One electron on the bare nuclei of hydroxylamine

The 5 nuclei of H₃NO are fixed by this idealized Z-matrix, in bohr and degrees:
N1
O2 N1 2.75
H3 N1 1.95 O2 102
H4 N1 1.95 O2 102 H3 110
H5 O2 1.85 N1 102 H3 125
One nonrelativistic electron in ℝ³ has H = −½Δ − Σ Zᵢ/rᵢ in atomic units. We enclose the deepest levels of this ion, H₃NO¹⁷⁺.

Bounds are rounded outwards (lower ones down, upper ones up). Percentages come from the printed numbers.

Near a nucleus Z, the other 4 attract by Φ + U₁ + U₂ + …, where the multipole Uₗ has the angular mean square (Mₗrˡ)²/(2l+1), so M₁ is the field. Its 1s level should be near e = −Z²/2 − Φ. Distances are shown rounded, but all sums use them unrounded.
N1: Φ = 8/2.75 + 2×1/1.95 + 1/3.62 ≈ 4.211, so e ≈ −28.711. The fields, 1.1 from O2, 0.26 from H3, 0.26 from H4 and 0.076 from H5, combine to M₁ = 1.05; M₂ = 0.298 and M₃ = 0.212.
O2: Φ = 7/2.75 + 2×1/3.69 + 1/1.85 ≈ 3.628, so e ≈ −35.628. The fields, 0.93 from N1, 0.29 from H5, 0.074 from H3 and 0.074 from H4, combine to M₁ = 1.02; M₂ = 0.327 and M₃ = 0.173.

Cutting space into disjoint balls and their exterior, with Neumann conditions, lowers every level. For a nucleus alone in a ball of radius d, the slopes of hydrogen's regular s and p solutions at Zd give floors, in units of Z²: O (d = 1.1) has its first two levels above −0.501×64 and −0.151×64; N (d = 0.8) has its first two levels above −0.503×49 and −0.181×49; H (d = 0.6) has no level under −2.557. In O2's ball the others attract by at most Σ Z/(distance − 1.1) ≈ 7/1.65 + 2×1/2.59 + 1/0.75, which rounds up to 6.4. The exterior's potential is harmonic, so it is lowest on some ball's surface. For each ball, here are that attraction, the floors under its first two levels, and the floor under the potential on its surface.
ball | others | first | second | surface
N1 | 6.2 | −30.9 | −15.1 | −15.0
O2 | 6.4 | −38.5 | −16.1 | −13.7
H5 (the worst H) | 9.2 | −11.8 | – | −10.9
So at most 2 levels lie under ρ = −16.1, set by O2's second level, and the ground energy is at least −38.5, against −162 for the united atom.

With that count, Temple's lower bound lies about σ²/(−16.1 − e) under the energy of a trial function with variance σ². A plain 1s has σ² ≈ M₁²/Z² + 9M₂²/2Z⁴ + 45M₃²/Z⁶. The factor 1 + Σ Uₗ(1/(lZ²) + r/((l+1)Z)), over l ≤ L, cancels those multipoles and gains about 9M₁²/4Z⁴ + 15M₂²/2Z⁶ + 525M₃²/8Z⁸.
N1: σ² ≈ 1.05²/49 + 0.298²/534 + 0.212²/2614 ≈ 0.023, and with every remainder bounded it is at most 0.023, costing 0.023/12.6 = 0.0018. Polarizing gains 0.0010 + 5.7×10⁻⁶ + 5.1×10⁻⁷, and leaves σ² ≤ 0.00025, 3.4×10⁻⁵, 1.3×10⁻⁵ for L = 1, 2, 3.
O2: σ² ≈ 1.02²/64 + 0.327²/910 + 0.173²/5825 ≈ 0.016, and with every remainder bounded it is at most 0.017, costing 0.017/19.5 = 0.00087. Polarizing gains 0.00057 + 3.1×10⁻⁶ + 1.2×10⁻⁷, and leaves σ² ≤ 0.00015, 9.4×10⁻⁶, 3.2×10⁻⁶ for L = 1, 2, 3.

Lehmann's method treats the 2 functions together: if (H−λ)(H−ρ) is negative on the span of m of them, m levels lie between λ and ρ. Terms between sites are bounded by Cauchy–Schwarz. This and Ritz's upper bounds take 0.1 s of interval arithmetic. The table has each level's enclosure without polarization, its widths before rounding as L grows, and the best enclosure.
level | near | L=0 | widths at L=1, 2, 3 | best | width/Φ
1 | O2 | [−35.62927, −35.62842] | 7×10⁻⁶, 5×10⁻⁷, 1×10⁻⁷ | [−35.6289995, −35.6289993] | 6×10⁻⁶%
2 | N1 | [−28.7129, −28.7110] | 2×10⁻⁵, 3×10⁻⁶, 9×10⁻⁷ | [−28.7120522, −28.7120511] | 3×10⁻⁵%

To more digits N1's e is in [−28.7110162, −28.7110161], so level 2 lies between 0.00103 and 0.00104 below it. The balls' −38.5 was 8.1% too low.